Uncertainty principles compared for a quadratic-plus-quartic potential in three dimensions

(a) A particle in three dimensions has H = −∇² + V with V = r⁴ + r²/4 (ħ²/2m = 1). E₀ is its lowest energy with angular momentum ℓ = 2. Find which inequalities for the kinetic energy T bound E₀, and how well.
(b) As in (a), with V = r⁴ + r²/2.

Bounds are rounded outwards (lower ones down, upper ones up). Gaps and percentages come from the rounded numbers as printed.

(a) Writing ψ = r²Yf(r), with Y a spherical harmonic, makes f a radial function in 7 dimensions, with ∇²f = f″ + 6f′/r and weight r⁶.

The radial field r^q has divergence (q + 6)r^(q − 1), so Cauchy–Schwarz gives 4T⟨r^(2q)⟩ ≥ (q + 6)²⟨r^(q − 1)⟩². The power means ⟨r^k⟩^(1/k) grow with k.

Hardy, q = −1. T ≥ (25/4)⟨1/r²⟩, so H ≥ U = r⁴ + r²/4 + 25/(4r²), and
  r²(U − 27/4) = r⁶ + r⁴/4 − 27r²/4 + 25/4 = (r² − 3/2)²(r² + 1) + (9/4)(r² − 4/3)² ≥ 0
gives E₀ ≥ 27/4 = 6.75.

Coulomb, q = 0. With s = 1/⟨1/r⟩, T ≥ 9/s², while ⟨r⁴⟩ ≥ s⁴ and ⟨r²⟩ ≥ s². So ⟨H⟩ ≥ F = s⁴ + s²/4 + 9/s², and
  s²(F − 17/2) = s⁶ + s⁴/4 − 17s²/2 + 9 = (s² − 3/2)²(s² + 5/4) + 2(s² − 7/4)² + 1/16 ≥ 0
gives E₀ ≥ 17/2 = 8.5.

Heisenberg, q = 1. With s = √⟨r²⟩, T ≥ 49/(4s²), while ⟨r⁴⟩ ≥ s⁴ and ⟨r²⟩ = s². So ⟨H⟩ ≥ F = s⁴ + s²/4 + 49/(4s²), and
  s²(F − 262/25) = s⁶ + s⁴/4 − 262s²/25 + 49/4 = (s² − 9/5)²(s² + 147/40) + (7/40)(s² − 7/5)² ≥ 0
gives E₀ ≥ 262/25 = 10.48.

Upper bound. The mean energy of any trial state is at least E₀. The state f = e^(−ar²/2) has ⟨rⁿ⁺²⟩/⟨rⁿ⟩ = (n + 7)/(2a), and kinetic energy 7a/2. So ⟨H⟩ = 7a/2 + 63/(4a²) + 7/(8a), which has a minimum near a = 2.12, and a = 11/5 gives E₀ ≤ 77/10 + 1575/484 + 35/88 = 54943/4840 < 11.352.

A more flexible state does better. Take f = (1 + r²)φ with φ = e^(−11r²/8), so that f′/φ = −11r³/4 − 3r/4. Averaging over the normalized φ², ⟨rⁿ⁺²⟩/⟨rⁿ⟩ = 2(n + 7)/11, so ⟨r²⟩ = 14/11, ⟨r⁴⟩ = 252/121, ⟨r⁶⟩ = 504/121 and ⟨r⁸⟩ = 13104/1331. Then
  norm = ⟨r⁴ + 2r² + 1⟩ = 252/121 + 28/11 + 1 = 681/121
  kinetic = ⟨121r⁶/16 + 33r⁴/8 + 9r²/16⟩ = 63/2 + 189/22 + 63/88 = 3591/88
  potential = ⟨r⁸ + 9r⁶/4 + 3r⁴/2 + r²/4⟩ = 13104/1331 + 1134/121 + 378/121 + 7/22 = 60319/2662
and E₀ ≤ (3591/88 + 60319/2662)/(681/121) < 11.277.

So 10.480 ≤ E₀ ≤ 11.277, a gap of 7.1% of the height above the bottom of the well. Numerically (uncertified) E₀ ≈ 11.2655. On the same scale the lower bounds 6.750, 8.500 and 10.480 miss it by 40%, 25% and 7.0%, and the upper bounds 11.352 and 11.277 by 0.77% and 0.10%.

(b) Hardy, q = −1. T ≥ (25/4)⟨1/r²⟩, so H ≥ U = r⁴ + r²/2 + 25/(4r²), and
  r²(U − 451/64) = r⁶ + r⁴/2 − 451r²/64 + 25/4 = (r² − 11/8)²(r² + 13/4) + 27/256 ≥ 0
gives E₀ ≥ 451/64 > 7.046.

Coulomb, q = 0. With s = 1/⟨1/r⟩, T ≥ 9/s², while ⟨r⁴⟩ ≥ s⁴ and ⟨r²⟩ ≥ s². So ⟨H⟩ ≥ F = s⁴ + s²/2 + 9/s², and
  s²(F − 179/20) = s⁶ + s⁴/2 − 179s²/20 + 9 = s²(s² − 3/2)² + (7/2)(s² − 8/5)² + 1/25 ≥ 0
gives E₀ ≥ 179/20 = 8.95.

Heisenberg, q = 1. With s = √⟨r²⟩, T ≥ 49/(4s²), while ⟨r⁴⟩ ≥ s⁴ and ⟨r²⟩ = s². So ⟨H⟩ ≥ F = s⁴ + s²/2 + 49/(4s²), and
  s²(F − 175/16) = s⁶ + s⁴/2 − 175s²/16 + 49/4 = (s² − 7/4)²(s² + 4) ≥ 0
gives E₀ ≥ 175/16 > 10.937.

Upper bound. The state f = e^(−ar²/2) has ⟨rⁿ⁺²⟩/⟨rⁿ⟩ = (n + 7)/(2a), and kinetic energy 7a/2. So ⟨H⟩ = 7a/2 + 63/(4a²) + 7/(4a), which has a minimum near a = 2.16, and a = 9/4 gives E₀ ≤ 63/8 + 28/9 + 7/9 = 847/72 < 11.764.

A more flexible state does better. Take f = (1 + 3r²/4)φ with φ = e^(−11r²/8), so that f′/φ = −33r³/16 − 5r/4. Averaging over the normalized φ², ⟨rⁿ⁺²⟩/⟨rⁿ⟩ = 2(n + 7)/11, so ⟨r²⟩ = 14/11, ⟨r⁴⟩ = 252/121, ⟨r⁶⟩ = 504/121 and ⟨r⁸⟩ = 13104/1331. Then
  norm = ⟨9r⁴/16 + 3r²/2 + 1⟩ = 567/484 + 21/11 + 1 = 1975/484
  kinetic = ⟨1089r⁶/256 + 165r⁴/32 + 25r²/16⟩ = 567/32 + 945/88 + 175/88 = 10717/352
  potential = ⟨9r⁸/16 + 57r⁶/32 + 7r⁴/4 + r²/2⟩ = 7371/1331 + 3591/484 + 441/121 + 7/11 = 91777/5324
and E₀ ≤ (10717/352 + 91777/5324)/(1975/484) < 11.686.

So 10.937 ≤ E₀ ≤ 11.686, a gap of 6.4% of the height above the bottom of the well. Numerically (uncertified) E₀ ≈ 11.6801. On the same scale the lower bounds 7.046, 8.950 and 10.937 miss it by 40%, 23% and 6.4%, and the upper bounds 11.764 and 11.686 by 0.72% and 0.051%.